Casimir inequalities for a spin-½ Heisenberg strip with three sites, one triangle and one square per cell

Each cell n ∈ ℤ has spins aₙ, bₙ and cₙ of length ½ (ħ = 1), and

H = Σₙ [aₙ·bₙ + bₙ·cₙ + aₙ·cₙ + aₙ·bₙ₊₁ + bₙ·cₙ₊₁ + cₙ·aₙ₊₂].

Bound the ground-state energy per cell, e, in exact rationals by adding angular momenta.

Bounds and percentage ranges are rounded outwards (lower ends down, upper ends up), but a fraction's decimal after ≈ is rounded to the nearest. The gap and percentages come from the printed bounds.

Averaged over n, let x = ⟨aₙ·bₙ + bₙ·cₙ⟩/2, y = ⟨aₙ·cₙ⟩, z = ⟨aₙ·bₙ₊₁ + bₙ·cₙ₊₁⟩/2 and u = ⟨cₙ·aₙ₊₂⟩, so that e = 2x + y + 2z + u. A block here is two groups of spins, with one coupling inside each and one between them. The pairs in a group of total length A add up to [A(A + 1) − Σs(s + 1)]/2, and groups of lengths A ≥ B have a scalar product in [−B(A + 1), AB]. A block's lowest level, averaged over its images under the lattice's symmetries, is a linear inequality on the means, and a linear program combines these.

Single bonds give x ≥ −3/4, y ≥ −3/4, z ≥ −3/4 and u ≥ −3/4, so e ≥ −3/2 − 3/4 − 3/2 − 3/4 = −9/2 = −4.5.

Blocks of three spins:
- (a₁ + b₁ + c₁)² ≥ 3/4 (spin ½ or more) puts its three pairs' sum at or above (3/4 − 3×3/4)/2, so 2x + y ≥ −3/4 (the last optimum had −9/4).
- b₂·(a₁ + c₃) ≥ −½×(1 + 1), so z ≥ −1/2 (was −3/4).
- c₂·(b₁ + a₄) ≥ −½×(1 + 1), so z + u ≥ −1 (was −3/2).
Then e = (2x + y) + z + (z + u) ≥ −3/4 − 1/2 − 1 = −9/4 = −2.25. An optimal point is x = −1/8, y = −1/2, z = −1/2, u = −1/2. Such blocks of four, five or six gain nothing in x, y, z and u alone.

Bring in the uncoupled p = ⟨bₙ·aₙ₊₁ + cₙ·bₙ₊₁⟩/2 and q = ⟨aₙ·aₙ₊₂ + cₙ·cₙ₊₂⟩/2, which must cancel in the end:
- With a₂ + c₂ of length 0 or 1, (a₂ + c₂)·(b₁ + b₂ + b₃ + a₄) + 3 a₂·c₂ is at least 0 − 9/4 = −9/4 or −3 + 3/4 = −9/4, so 2x + 3y + 2z + u + 2p + q ≥ −9/4.
- b₂·(a₁ + a₂ + c₂ + c₃) ≥ −½×(2 + 1), so x + z ≥ −3/4.
- c₂·(b₁ + b₂ + a₄) ≥ −½×(3/2 + 1), so x + z + u ≥ −5/4.
- With a₁ + b₂ of length 0 or 1, −2 a₃·(a₁ + b₂) + a₁·b₂ is at least 0 − 3/4 = −3/4 or −1 + 1/4 = −3/4, so z − 2p − 2q ≥ −3/4.
- With c₁ + a₃ of length 0 or 1, −2 b₂·(c₁ + a₃) + c₁·a₃ is at least 0 − 3/4 = −3/4 or −1 + 1/4 = −3/4, so u − 4p ≥ −3/4.
Then e = (1/13)(2x + y) + (4/13)(2x + 3y + 2z + u + 2p + q) + (8/13)(x + z) + (8/13)(x + z + u) + (2/13)(z − 2p − 2q) + (1/13)(u − 4p) ≥ −3/52 − 9/13 − 6/13 − 10/13 − 3/26 − 3/52 = −28/13 ≈ −2.1538. An optimal point is x = −31/104, y = −2/13, z = −47/104, u = −1/2, p = 1/16, q = 9/104.

All two-group blocks of up to six among nine consecutive spins (ordered a₁, b₁, c₁, a₂, …), with 16 unknowns, give e ≥ −1.9343 from 14 inequalities, a separate certificate that is not printed. The uncoupled p and q were picked with hindsight, by trying subsets of the means in this program's certificate.

From above, take products of blocks in which two groups at full length are coupled to their least total spin. The projection theorem gives the moments, and a bond between blocks has their product. Periods of 1, 2 and 3 cells were searched.
- Single spins, repeated every cell: point a₁, b₁ up and c₁ down. Then x = (1/4 − 1/4)/2 = 0, y = −1/4, z = (1/4 − 1/4)/2 = 0 and u = −1/4, so e ≤ −1/2 = −0.5.
- Pairs, repeated every two cells: couple a₁ with b₂ to a singlet, so that ⟨a₁·b₂⟩ = −3/4; likewise b₁ with c₁; likewise a₂ with c₂. Then x = (3×0 − 3/4)/4 = −3/16, y = (0 − 3/4)/2 = −3/8, z = (−3/4 + 3×0)/4 = −3/16 and u = 0, so e ≤ −9/8 = −1.125.
- Up to four spins, repeated every three cells: couple a₁ + a₃ (spin 1) with c₁ to total spin ½, pointing up, so that, for example, ⟨a₁·c₁⟩ = −1/2, ⟨aᶻ₁⟩ = 1/3 and ⟨cᶻ₁⟩ = −1/6; couple b₁ with c₂ to a singlet, so that ⟨b₁·c₂⟩ = −3/4; couple a₂ + c₃ (spin 1) with b₂ + b₃ (spin 1) to a singlet, so that, for example, ⟨a₂·b₂⟩ = −1/2. Then x = (4×0 − 2×1/2)/6 = −1/6, y = (−1/2 + 2×0)/3 = −1/6, z = (3×0 − 2×1/2 − 3/4)/6 = −7/24 and u = (−1/2 + 2×0)/3 = −1/6, so e ≤ −5/4 = −1.25.

Numerically, locally translation-invariant density matrices on 11 spins certify e ≥ −1.807 (1 s for the best cluster tried), and a matrix-product state of bond dimension 32 certifies e ≤ −1.640 (1 s). The gap between the rational bounds −1.9343 (from all two-group blocks) and −5/4 is 0.684, about 42% of |e| ≈ 1.640. By the numerical bounds, the rational lower bound's own error is 18 to 44% of that gap.

The matrix-product state has x = −0.234, y = −0.064, z = −0.358, u = −0.392, p = 0.010 and q = 0.019 (uncertified). Its excess over −28/13, which includes its own error, is the sum of each inequality's slack times its multiplier:

inequality | slack | multiplier | product
2x + y ≥ −3/4 | 0.218 | 1/13 | 0.017
2x + 3y + 2z + u + 2p + q ≥ −9/4 | 0.521 | 4/13 | 0.160
x + z ≥ −3/4 | 0.158 | 8/13 | 0.097
x + z + u ≥ −5/4 | 0.266 | 8/13 | 0.164
z − 2p − 2q ≥ −3/4 | 0.334 | 2/13 | 0.051
u − 4p ≥ −3/4 | 0.318 | 1/13 | 0.024

These products, from the rounded means, add up to 0.513.

With coupling J on the u bonds, e = 2x + y + 2z + Ju. Leaving out the uncoupled pairs, the inequalities above give:

J | optimal x, y, z, u | e ≥
0 to 2 | −1/4, −1/4, −1/2, −1/2 | −7/4 − (1/2)J
2 to 4 | −1/4, −1/4, −1/4, −3/4 | −5/4 − (3/4)J